The one-dimensional soft-Coulomb model of [H–Be–H]²⁺

Four electrons on a continuous line repel by w(r) = 1/√(r² + 1), in atomic units. Fixed nuclei of charges 1, 4 and 1 at x = −2.75, 0.25 and 2.75 attract each with v(x) = −1/√((x + 2.75)² + 1) − 4/√((x − 0.25)² + 1) − 1/√((x − 2.75)² + 1). E is the lowest singlet. Nuclear repulsion is not included.

Bounds, including those on v and orbital energies, are rounded outwards (lower ones down, upper ones up). Gaps come from the printed numbers.

Cutting the line at ±9 with Neumann conditions can only lower E, and v ≥ −0.697 outside. With one, two, three or four electrons out there, their repulsion dropped and the rest bounded as below, the energy is at least −8.808 − 0.697 = −9.505, −7.064 − 2 × 0.697 = −8.458, −3.929 − 3 × 0.697 = −6.020 or −4 × 0.697 = −2.788. So a lower bound for |x| < 9 holds on the whole line, up to −9.505.

At the nuclei, v(−2.75) = −1 − 4/√10 − 1/√31.25 = −2.444, v(0.25) = −1/√10 − 4 − 1/√7.25 = −4.688 and v(2.75) = −1/√31.25 − 4/√7.25 − 1 = −2.664. Inside the cuts, orbitals 1 to 5 have energies of at least −3.929, −2.834, −2.304, −1.894, −1.467. Dropping w gives E ≥ −2 × 3.929 − 2 × 2.834 = −13.526.

A preliminary trial state gives E ≤ −10.07. Bazley's inequality w ≥ P[P(w + c)⁻¹P]⁻¹P − c holds for any projection P and shift c > 0. If P keeps the orbital products with energy under the cutoff −10.07 + 6c, all others stay at or above −10.07, and a finite matrix gives the bound. Projected singly, the pairs in the orbitals (1,1,2,2), even or odd under exchange, would trade means for harmonic means:
pair | number | ⟨w⟩ | 1/⟨1/(w + 0.1)⟩ − 0.1
(1,1) even | 1 | 0.807 | 0.766
(1,2) odd | 3 | 0.632 − 0.086 ≈ 0.546 | 0.503
(1,2) even | 1 | 0.632 + 0.086 ≈ 0.718 | 0.653
(2,2) even | 1 | 0.597 | 0.498
First order is about −13.526 + 0.807 + 3 × 0.546 + 0.718 + 0.597 ≈ −9.766. The cutoff −9.47 keeps 88 singlets and gives −10.095. The best trial state's main configurations in the first eight orbitals have these uncertified weights.
orbitals | energy | in that matrix's lowest state | in the best trial state
(1,1,2,2) | −2 × 3.929 − 2 × 2.834 = −13.526 | 0.6205 | 0.6169
(1,1,2,4) | −2 × 3.929 − 2.834 − 1.894 = −12.586 | 0.2609 | 0.2620
(1,1,3,3) | −2 × 3.929 − 2 × 2.304 = −12.466 | 0.0685 | 0.0681
(1,2,2,3) | −3.929 − 2 × 2.834 − 2.304 = −11.901 | 0.0164 | 0.0177
(1,1,4,4) | −2 × 3.929 − 2 × 1.894 = −11.646 | 0.0126 | 0.0130
(1,1,2,3) | −2 × 3.929 − 2.834 − 2.304 = −12.996 | 0.0105 | 0.0105
(1,1,3,5) | −2 × 3.929 − 2.304 − 1.467 = −11.629 | 0.0056 | 0.0056
all others | – | 0.0050 | 0.0062

Rayleigh–Ritz with walls at ±9 gives upper bounds, and gaps are relative to w's effect, 3.45.
c | cutoff | Neumann states | lower | upper | gap | time
0.1 | −9.47 | 88 | −10.095 | −10.077 | 0.52% | 60 ms
0.3 | −8.27 | 227 | −10.0850 | −10.0795 | 0.16% | 0.10 s
0.7 | −5.87 | 975 | −10.0813 | −10.0800 | 0.038% | 0.59 s
So −10.0813 ≤ E ≤ −10.0800. Removing electrons in turn (the least spin is lowest, by Lieb–Mattis) leaves [H–Be–H]³⁺ in [−8.80747, −8.80712], costing 1.27253 to 1.27418, then [H–Be–H]⁴⁺ in [−7.06395, −7.06394], costing 1.74317 to 1.74353, then [H–Be–H]⁵⁺ in [−3.92805, −3.92804], costing 3.13589 to 3.13591.

Moving the three nuclei gives:
spacings | nuclear repulsion | that plus E
2, 1.5 | 4w(1.5) + 4w(2) + w(3.5) = 4.2824 | [−6.8744, −6.8728]
2.5, 2 | 4w(2) + 4w(2.5) + w(4.5) = 3.4913 | [−7.0864, −7.0839]
3, 2.5 | 4w(2.5) + 4w(3) + w(5.5) = 2.92936 | [−7.1520, −7.1506]
3.5, 3 | 4w(3) + 4w(3.5) + w(6.5) = 2.5159 | [−7.1621, −7.1597]
4.5, 4 | 4w(4) + 4w(4.5) + w(8.5) = 1.9547 | [−7.1284, −7.1226]
So along this path the total has a local minimum between (3, 2.5) and (4.5, 4).